Effective mass along ∇y from the ground state's density, in an orthorhombic lattice with space group Pnna

In the infinite continuum, H = −∇² + (∇²√ρ)/√ρ has ground state √ρ, where

ρ = 1 − 0.35 C₁ + 0.35 C₂ − 0.35 C₃
C₁ = cos y cos z
C₂ = sin x sin z
C₃ = sin 2x sin y

The coordinates are the phases of the reciprocal basis vectors, in which ∇² = ∂x² + 0.75∂y² + 1.25∂z². For small k along ∇y the lowest band is φ|k|². Bound φ = m/m*, which is also a mean-field condensate's superfluid fraction at this density.

Bounds are rounded outwards (lower ones down, upper ones up). Percentages come from the printed numbers.

For periodic u, the state √ρ exp(iκ(y + u)) has energy κ²J, where J = ⟨ρ|∇(y + u)|²⟩ is a mean over the cell. The best u is exact to order κ², so φ = min J/0.75. Subdividing the cell proves 0.37 ≤ ρ ≤ 1.63, so φ ≥ 0.37. By Cauchy–Schwarz, any conserved current also gives a lower bound. A uniform one gives φ ≥ 1/⟨1/ρ⟩ ≥ 0.89, and straight streamlines (Leggett) the mean of each line's harmonic mean, φ ≥ 0.93. At fixed y, ρ averages to 1, so no u(y) improves on φ ≤ 1.

Any u has a residual r = ∇·ρ∇(y + u), and correcting it would lower J by exactly ⟨r (−∇·ρ∇)⁻¹ r⟩. Replacing ρ there by its extremes puts the minimum between J − R/0.37 and J − R/1.63, where R = ⟨r (−∇²)⁻¹ r⟩. These ten waves are needed, with −∇²f = tf:

wave | t | mean square
f₁ = sin y cos z | 2 | 1/4
f₂ = sin 2x cos y | 4.75 | 1/4
f₃ = cos x cos y sin z | 3 | 1/8
f₄ = sin 2y | 3 | 1/2
f₅ = sin 2x cos z | 5.25 | 1/4
f₆ = sin x sin y sin 2z | 6.75 | 1/8
f₇ = sin 2y cos 2z | 8 | 1/4
f₈ = sin 2x cos 2y cos z | 8.25 | 1/8
f₉ = cos 3x cos y sin z | 11 | 1/8
f₁₀ = cos 4x sin 2y | 19 | 1/4

∇y·∇C₁ = −0.75 f₁, ∇y·∇C₂ = 0 and ∇y·∇C₃ = 0.75 f₂. So u = 0 has r = 0.2625 f₁ − 0.2625 f₂ and R = 0.2625²×(1/4)/2 + 0.2625²×(1/4)/4.75 ≈ 0.01224, giving 0.955 ≤ φ ≤ 0.990. Next vary u in f₁ and f₂.

−∇·(C₁∇f₁) = (3/8) f₄ + f₇
−∇·(C₂∇f₁) = (13/8) f₆
−∇·(C₃∇f₁) = (5/8) f₅ − (11/8) f₈
−∇·(C₁∇f₂) = 2 f₅ + (11/4) f₈
−∇·(C₂∇f₂) = (11/8) f₃ − (27/8) f₉
−∇·(C₃∇f₂) = (3/8) f₄ − (19/8) f₁₀

With coefficients c₁ and c₂, J = 0.75 − 0.13125 c₁ + 0.13125 c₂ + 0.5 c₁² + 1.1875 c₂². Near its minimum, u = 0.13 f₁ − 0.06 f₂ has J ≈ 0.737788 and
r = 0.0025 f₁ + 0.0225 f₂ + 0.028875 f₃ + 0.0091875 f₄ − 0.0135625 f₅ − 0.0739375 f₆ + 0.0455 f₇ − 0.1203125 f₈ − 0.070875 f₉ + 0.049875 f₁₀.
Then R ≈ 0.000560 (its largest parts being 39% from f₈, 18% from f₆ and 12% from f₇), so 0.9816 ≤ φ ≤ 0.9833. The best u has the symmetry of ∇y·∇ρ, and all such waves up to a cutoff give:

symmetrized waves in u | J/0.75 ≤ | φ ≥ | φ ≤ | width/(1 − φ) | time
4 with t ≤ 4.75 | 0.9837 | 0.9819 | 0.9833 | 8.2% | 0.8 ms
9 with t ≤ 6.75 | 0.9835 | 0.9821 | 0.9832 | 6.4% | 0.7 ms
22 with t ≤ 12 | 0.98301 | 0.98282 | 0.98297 | 0.88% | 4 ms
52 with t ≤ 21 | 0.982940 | 0.982911 | 0.982934 | 0.13% | 5 ms
115 with t ≤ 36 | 0.9829293 | 0.9829251 | 0.9829284 | 0.019% | 8 ms
256 with t ≤ 62 | 0.98292748 | 0.98292731 | 0.98292744 | 0.00076% | 15 ms

So 1.01736909 ≤ m*/m ≤ 1.01736923. Second order in ρ − 1 gives 1 − 0.01224/0.75, which is provably too high, by about 4.4% of 1 − φ. Along ∇x, φ lies in [0.9578, 0.9579], so that direction is heavier. Along ∇z, φ lies in [0.9621, 0.9622], so that direction is heavier.

Changing the modulation gives:

ρ | second order | certified φ
1 − 0.175 C₁ + 0.175 C₂ − 0.175 C₃ | 0.9959 | [0.9958, 0.9959]
1 + 0.35 C₂ − 0.35 C₃ | 0.9952 | [0.9949, 0.9950]
1 − 0.35 C₁ − 0.35 C₃ | 0.9837 | [0.9832, 0.9833]
1 − 0.35 C₁ + 0.35 C₂ | 0.9885 | [0.9882, 0.9883]